14 spins with all-to-all anisotropic exchange: bounds from sums of squares

14 spins ½ in a fully symmetric state have ferromagnetic couplings along x and ferromagnetic ones along y, in a field (0, 0, 80). On the 15 states of S = 7, with [S_x, S_y] = iS_z,
H = −S_x² − 3 S_y² − 80 S_z.
Bound the lowest eigenvalue E.

Bounds are rounded outwards (lower ones down, upper ones up). Gaps and percentages come from the printed numbers, unless stated otherwise.

A coherent state along the unit vector n has ⟨S_x²⟩ = 45.5 n_x² + 3.5, so ⟨H⟩ = −45.5 n_x² − 136.5 n_y² − 560 n_z − 14. At n = (0, 0, 1), E ≤ −574.000. At the unrounded minimum the curvatures of ⟨H⟩/S are 41.00 and 67.00, so harmonic fluctuations would lower its −574.0000 by (√67.00 − √41.00)²/4, to −574.7941 (uncertified). With m the projection on the unrounded best n, the states m = 6 and 5 lie 54.0 and 112 above m = 7, and |⟨7|H|5⟩| ≈ 9.54. Mixing m ≥ 5 gives E ≤ −574.8066, m ≥ 3 gives E ≤ −574.8185 and m ≥ −1 gives E ≤ −574.8186.

Berezin–Lieb. H is an integral over coherent-state projectors, which resolve the identity, of a function found by S_x → 8 n_x and S_x² → 8·8.5 n_x² − 4. So E is at least that function's minimum on the sphere. The function is −68 n_x² − 204 n_y² − 640 n_z + 16. Adding 319.6 (n² − 1) and completing squares, E ≥ 16 − 319.6 − 320²/319.6 ≥ −624.001.

Real squares. Adding 5.35 times the Casimir S_x² + S_y² + S_z² = 56 gives H + 299.6 = 4.35 S_x² + 2.35 S_y² + 5.35 S_z² − 80 S_z. Completing each square, E ≥ −299.6 − 40²/5.35 ≥ −598.666. Equality would need the sharp values S_x = 0, S_y = 0 and S_z ≈ 7.48, against ΔS_x ΔS_y ≥ |⟨S_z⟩|/2 ≈ 3.74.

Complex squares are positive too, and bring in the commutators:
A = 4.491 S_x + 3.344 iS_y, A†A = 20.169081 S_x² + 11.182336 S_y² − 15.017904 S_z,
B = 5.491 S_z − 38.328, B†B = 30.151081 S_z² − 420.918096 S_z + 1469.035584.
With 5.491 times the Casimir,
H + 307.496 = 4.491 S_x² + 2.491 S_y² + 5.491 S_z² − 80 S_z = A†A/4.491 + B†B/5.491 + r S_y² − 38.328²/5.491,
where r = 2.491 − 3.344²/4.491 ≈ 0.0011 > 0. So E ≥ −307.496 − 38.328²/5.491 ≥ −575.032.

Diagonalization gives E ≤ −574.818624, which is about 0.819 below the best coherent state's −574.0000. Gaps are shares of that 0.819. The ground state's unrounded moments give ⟨A†A/4.491⟩ ≈ 0.044, ⟨B†B/5.491⟩ ≈ 0.16 and ⟨r S_y²⟩ ≈ 0.0047. The harmonic estimate is too high by 3.0%. The best sums of squares of polynomials of degree d in the spin give these bounds, beside the (uncertified) moments of their dual solutions. Each row has its own certificate, which isn't printed, so d = 1 can beat the rounded squares above.
d | operators | E ≥ | gap | ⟨S_x²⟩ | ⟨S_y²⟩ | ⟨S_z²⟩ | ⟨S_z⟩ | time
1 | 4 | −575.026211 | 25% | 2.60 | 4.69 | 48.72 | 6.98 | 20 ms
2 | 9 | −574.818625 | 0.00012% | 2.76 | 4.41 | 48.82 | 6.99 | 70 ms
exact | – | −574.818625 | – | 2.76 | 4.41 | 48.82 | 6.99 | –

For other spins, with the linear terms multiplied by S/7, the energy, that scale and each method's gap are below. The row S = 7 uses the figures above, and the others unrounded ones.
S | E ≤ | scale | Berezin–Lieb | real squares | d = 1 | d = 2
7/2 | −147.350 | 0.351 | 6747% | 3251% | 56% | ≤0.01%
7 | −574.818 | 0.819 | 6005% | 2912% | 25% | 0.00012%
14 | −2269.771 | 1.77 | 5658% | 2758% | 12% | ≤0.01%
28 | −9019.687 | 3.69 | 5486% | 2683% | 5.9% | ≤0.01%